Three charges, L = 1 with even parity, symmetric: bounding the mean distance between particles 1 and 2 from both sides by a moment bootstrap

Particles 1, 2 and 3 move with masses 1, 1 and 4 and charges −1, −1 and 4, and their centre of mass is at rest. The distances of 1 and 2 from 3 are a and b, and from each other u. Throughout, ∇² stands for Σ∇ᵢ²/mᵢ and ∇f·∇g for Σ∇ᵢf·∇ᵢg/mᵢ, summed over the moving particles. E is the lowest level with orbital angular momentum 1 and even parity whose spatial wave function is symmetric in 1 and 2. In units with ħ = 1, in which the Coulomb energy of unit charges at unit distance is 1,
  H = −∇²/2 + V, with V = −4/a − 4/b + 1/u.
Take it as known from a trial state that E ≤ −2.07. The trial state's other means are not bounds, however. The task is to bound the mean distance between particles 1 and 2 in the exact state, without a basis set.

Use Hylleraas's coordinates s = a + b, t = a − b and u. Let p = ab, and let c = (a² + b² − u²)/(2ab) be the cosine of the angle at 3. So V = 1/u − 4s/p, and the configurations are |t| ≤ u ≤ s. The Cartesian coordinates x₁, y₁, x₂, y₂ are measured from 3. The lowest state with angular momentum 0 about the z axis is unique and has no nodes beyond those that its symmetry forces, so it is χ times a function of s, t and u that is even in t, where χ = (x₁y₂ − y₁x₂)st. As ∇²χ = 0, ∇²(χf) = χΔf, where Δf = ∇²f + 2∇χ·∇f/χ. Then
  |∇s|² = 5/2 + c/2, |∇t|² = 5/2 − c/2, |∇u|² = 2, ∇s·∇t = 0, ∇s·∇u = s(1 − c)/u, ∇t·∇u = t(1 + c)/u, Δs = 5/s + 5s/p + c/s, Δt = 5/t − 5t/p − c/t, Δu = 12/u.
The quantity to bound is the mean of O = u. In the trial state, which comes from a large variational calculation, this mean is about 4.79 (computed).

Let ψ be the lowest state, ⟨X⟩ the mean of X with weight |ψ|², and g = ∇ ln(ψ/χ). For any function f, ⟨f(H − E)⟩ = 0, which after integrating by parts reads
  ⟨f|g|²/2 + f(V − E) − Δf/4⟩ = 0.
For any vector field Y, integrating by parts gives
  ⟨Y·g + div Y/2⟩ = 0,
where div includes the weight |χ|², so that div(h∇v) = ∇h·∇v + hΔv. Here Y and ∇f must stay bounded near the charges, have no jumps, and grow at most like a power, so that no boundary term is left. The bootstrap keeps a few of these identities, forgets that they come from a wave function, and allows any probability distribution of the configuration and of g that satisfies them. The bound is the most extreme mean of any allowed distribution. An identity that this distribution already satisfies can't improve it alone. One that it violates may not either, if other distributions tie with it. To prove a bound, add the identities with multipliers, so that f and Y become sums, and κ multiplies the virial theorem, ⟨|g|²/2 − V′/2⟩ = 0, where V′ is the derivative of V with respect to a dilation, which multiplies each term by its degree in length. Completing the square in g gives
  ⟨f(V − E) − κV′/2 − Δf/4 + div Y/2 − |Y|²/(2(f + κ))⟩ ≤ 0, provided that f ≥ 0 and f + κ ≥ 0.
As f ≥ 0, this stays true with E raised to −2.07. Call the function in these brackets U. Then if O + U ≥ C everywhere, ⟨O⟩ ≥ C, and if O − U ≤ C everywhere, ⟨O⟩ ≤ C. “Proved” means that this was verified rigorously for all configurations by Bernstein subdivision. Proved bounds are rounded outwards. Limits are for ε → 0⁺, and a vanishing probability can still add to a mean that is large there. The distributions are rounded, so they meet even the kept identities only to within about 3% of their terms.

Each round scans a list of 25 simple identities for single additions, taking each f with its matching Y. It also looks for groups, by adding all the identities up to some degree and, if they gain, dropping the least useful in turn. It sets aside additions that gain too little, are numerically doubtful, or would bring more than 8 new identities or 18 in all. Of the rest it keeps the one with the largest estimate of ln(old gap/new gap)/(n + 1), even if another has a better bound. Here n is the number of identities added, and the gap is to the trial state's mean of O. Any other additions shown are picked afterwards, and only if their bounds are worse and don't nearly tie. The tests on the distributions also come afterwards, and play no part in the choice.

First the lower bound. Start with (1) and (2):
  (1) f = 1: ⟨|g|²⟩/2 + ⟨1/u⟩ − 4⟨s/p⟩ − E = 0.
  (2) Y = ∇s: ⟨∇s·g⟩ + ⟨(5 + c)/s⟩/2 + 5⟨s/p⟩/2 = 0.
With f = 0.3 and Y = 0.5∇s, ⟨O⟩ ≥ 0.4 is proved.
The allowed distribution with the smallest ⟨O⟩ is about this one (computed), which no wave function has:
  probability 1 at s = 1/ε + 0.6, t = 0.5, u = 0.6 (both far away, in the same direction from 3), with g = −1.67∇s
  probability 0.96ε at s = 5 + ε, t = 5, u = 5 (particle 2 at 3, in line on the same side of 3), with g = −1.67∇s

Round 1. Some of the candidate identities, tested on this distribution with E = −2.07:
  (3) f = u: ⟨u|g|²⟩/2 − 3⟨1/u⟩ + 1 − 4⟨su/p⟩ − E⟨u⟩ = 0.
    Here the left side is 2.5 − 5.0 + 1.0 − 38.4 + 1.2 ≈ −38.7.
  (4) Y = u∇s: ⟨u∇s·g⟩ + ⟨s(1 − c)/u⟩/2 + ⟨u(5 + c)/s⟩/2 + 5⟨su/p⟩/2 = 0.
    Here the left side is −3.0 + 0 + 0 + 24.0 ≈ 21.0.
  (5) Y = ∇u: ⟨∇u·g⟩ + 6⟨1/u⟩ = 0.
    Here the left side is 0 + 10.0 ≈ 10.0.
  (6) Y = t∇t: ⟨t∇t·g⟩ + 3⟨5 − c⟩/4 − 5⟨t²/p⟩/2 = 0.
    Here the left side is 0 + 3.0 − 24.0 ≈ −21.0.
  (7) f = s: ⟨s|g|²⟩/2 − ⟨(5 + c)/s⟩/4 + ⟨s/u⟩ − 5⟨s/p⟩/4 − 4⟨s²/p⟩ − E⟨s⟩ = 0.
    Here the left side tends to +∞.
  (8) Y = u∇u: ⟨u∇u·g⟩ + 7 = 0.
    Here the left side is 0 + 7.00 ≈ 7.00.
  (9) The virial theorem, from ⟨[H, G]⟩ = 0 for the generator G of dilations: ⟨|g|²⟩/2 + ⟨1/u⟩/2 − 2⟨s/p⟩ = 0.
    Here the left side is 4.18 + 0.83 − 3.84 ≈ 1.17.
Adding identities to those kept so far would give (computed):
  (3) and (4): no gain (meaning under about 1% of what is left to gain)
  (5): ⟨O⟩ ≥ 2.4
  (6), (7) and (8): ⟨O⟩ ≥ 3.4
  (9): ⟨O⟩ ≥ 0.7
Keep (6), (7) and (8). Leaving one of them out would give, for example (computed):
  (6) and (7) alone: ⟨O⟩ ≥ 1.8
With f = 6.77 + 0.3s and Y = 11∇s − 0.49t∇t + 0.35u∇u, ⟨O⟩ ≥ 3.42 is proved.
The allowed distribution with the smallest ⟨O⟩ is about this one (computed), which no wave function has:
  probability 0.86 at s = 4.94, t = 1.2, u = 3.12 (74° apart as seen from 3), with g = −1.33∇s + 0.071∇t − 0.13∇u
  probability 0.14 at s = 5.5, t = 4.7, u = 5.5 (in line on opposite sides of 3), with g = −1.31∇s + 0.27∇t − 0.23∇u
  probability 0.057ε² at s = ε + ε², t = ε, u = ε (both at 3, in line on the same side of 3), with g = −1.62∇s

Round 2. Some of the candidate identities, tested on this distribution with E = −2.07:
  (4) as above.
    Here the left side is −12.2 + 0.6 + 1.7 + 11.0 ≈ 1.1.
  (5) as above.
    Here the left side is −1.93 + 1.81 ≈ −0.12.
  (10) Y = s∇s: ⟨s∇s·g⟩ + 3⟨5 + c⟩/4 + 5⟨s²/p⟩/2 = 0.
    Here the left side is −17.9 + 3.8 + 14.3 ≈ 0.2.
  (9) as above.
    Here the left side is 2.54 + 0.15 − 2.46 ≈ 0.23.
Adding identities to those kept so far would give (computed):
  (4): ⟨O⟩ ≥ 3.55
  (5): no gain
  (4), (9) and (10): ⟨O⟩ ≥ 4.21
Keep (4), (9) and (10). Leaving one of them out would give, for example (computed):
  (4) and (10) alone: ⟨O⟩ ≥ 3.69
  (4) and (9) alone: ⟨O⟩ ≥ 3.90
With f = 0.03 + 1.29s, Y = (3.1 + 1.5s + 0.2u)∇s − 0.38t∇t + 0.35u∇u and κ = 3, ⟨O⟩ ≥ 4.19 is proved.
One more round was tried, but did not end in a better proved bound.

Now the upper bound. Start with (1) and (2).
No bound is found with these alone, so the search first adds (3), (4), (6), (7) and (8).
With f = 9.1 + 0.4s + 3.03u and Y = (15.5 + 3.2u)∇s − 2.3t∇t + 0.4u∇u, ⟨O⟩ ≤ 6.11 is proved.
The allowed distribution with the largest ⟨O⟩ is about this one (computed), which no wave function has:
  probability 0.87 at s = 6.35, t = 3.8, u = 4.61 (62° apart as seen from 3), with g = −1.18∇s + 0.34∇t − 0.072∇u
  probability 0.13 at s = 8.91, t = 7.78, u = 8.91 (in line on opposite sides of 3), with g = −1.11∇s + 0.451∇t − 0.09∇u
  probability 0.91ε² at s = 1/ε² + 1/ε, t = 1/ε², u = 1/ε² + 1/ε (both far away, in line on opposite sides of 3), with g = −0.933∇s + 0.671∇t − 0.12∇u
  probability 0.11ε² at s = ε + ε², t = 0, u = ε² (both at 3, in the same direction from 3), with g = −1.7∇s

Round 1. Some of the candidate identities, tested on this distribution with E = −2.07:
  (11) Y = s∇u: ⟨s∇u·g⟩ + ⟨s(13 − c)/u⟩/2 = 0.
    Here the left side is −7.94 + 8.42 ≈ 0.48.
  (12) Y = u²∇u: ⟨u²∇u·g⟩ + 8⟨u⟩ = 0.
    Here the left side tends to −∞.
  (13) Y = t²∇u: ⟨t²∇u·g⟩ + ⟨t²(7 + c)/u⟩ = 0.
    Here the left side tends to −∞.
  (14) f = su: ⟨su|g|²⟩/2 + ⟨s(c − 7)/u⟩/2 − ⟨u(5 + c)/s⟩/4 + ⟨s⟩ − 5⟨su/p⟩/4 − 4⟨s²u/p⟩ − E⟨su⟩ = 0.
    Here the left side tends to +∞.
  (15) Y = su∇s: ⟨su∇s·g⟩ + ⟨s²(1 − c)/u⟩/2 + 3⟨u(5 + c)⟩/4 + 5⟨s²u/p⟩/2 = 0.
    Here the left side tends to −∞.
  (16) Y = st∇t: ⟨st∇t·g⟩ + 3⟨s(5 − c)⟩/4 − 5⟨st²/p⟩/2 = 0.
    Here the left side tends to +∞.
  (17) Y = su∇u: ⟨su∇u·g⟩ + ⟨s(15 − c)⟩/2 = 0.
    Here the left side tends to −∞.
  (5) as above.
    Here the left side is −0.82 + 1.88 ≈ 1.06.
  (10) as above.
    Here the left side is −22.8 + 4.0 + 19.0 ≈ 0.2.
  (9) as above.
    Here the left side is 2.03 + 0.16 − 2.20 ≈ −0.01.
Adding identities to those kept so far would give (computed):
  (11), (12), (13), (14), (15), (16) and (17): ⟨O⟩ ≤ 5.11
  (5): ⟨O⟩ ≤ 5.80
  (10): ⟨O⟩ ≤ 5.91
  (9): no gain
Keep (11), (12), (13), (14), (15), (16) and (17). Leaving one of them out would give, for example (computed):
  (11), (12), (13), (14), (15) and (16) alone: ⟨O⟩ ≤ 5.34
  (11), (12), (13), (14), (15) and (17) alone: ⟨O⟩ ≤ 6.03
With f = 0.018 + 0.00084s + 0.005u + 0.605su and Y = (0.03 + 0.34u + 0.69su)∇s + (−0.02t − 0.28st)∇t + (0.33s − 0.74u + 0.074su − 0.07t² + 0.099u²)∇u, ⟨O⟩ ≤ 5.13 is proved.

Round 2. Some of the candidate identities:
  (18) Y = tu∇t: ⟨tu∇t·g⟩ + ⟨t²(1 + c)/u⟩/2 + 3⟨u(5 − c)⟩/4 − 5⟨t²u/p⟩/2 = 0.
  (19) Y = t²∇s: ⟨t²∇s·g⟩ + ⟨t²(5 + c)/s⟩/2 + 5⟨st²/p⟩/2 = 0.
  (20) f = t²: ⟨t²|g|²⟩/2 + 3⟨c − 5⟩/4 + ⟨t²/u⟩ + 5⟨t²/p⟩/2 − 4⟨st²/p⟩ − E⟨t²⟩ = 0.
Adding identities to those kept so far would give (computed):
  (18): no gain
  (5): no gain
  (9): ⟨O⟩ ≤ 5.09
  (19) and (20): ⟨O⟩ ≤ 4.95
Keep (19) and (20). Leaving one of them out would give, for example (computed):
  (19) alone: no gain
  (20) alone: ⟨O⟩ ≤ 5.11
With f = 0.01 + 0.02s + 0.001u + 0.4685su + 0.069t² and Y = (0.03 + 0.24u + 0.53su + 0.09t²)∇s + (0.04t − 0.24st)∇t + (0.243s − 0.644u + 0.059su − 0.048t² + 0.0828u²)∇u, ⟨O⟩ ≤ 4.961 is proved.
One more round was tried, but did not end in a better proved bound.

Together, 4.19 ≤ ⟨O⟩ ≤ 4.961.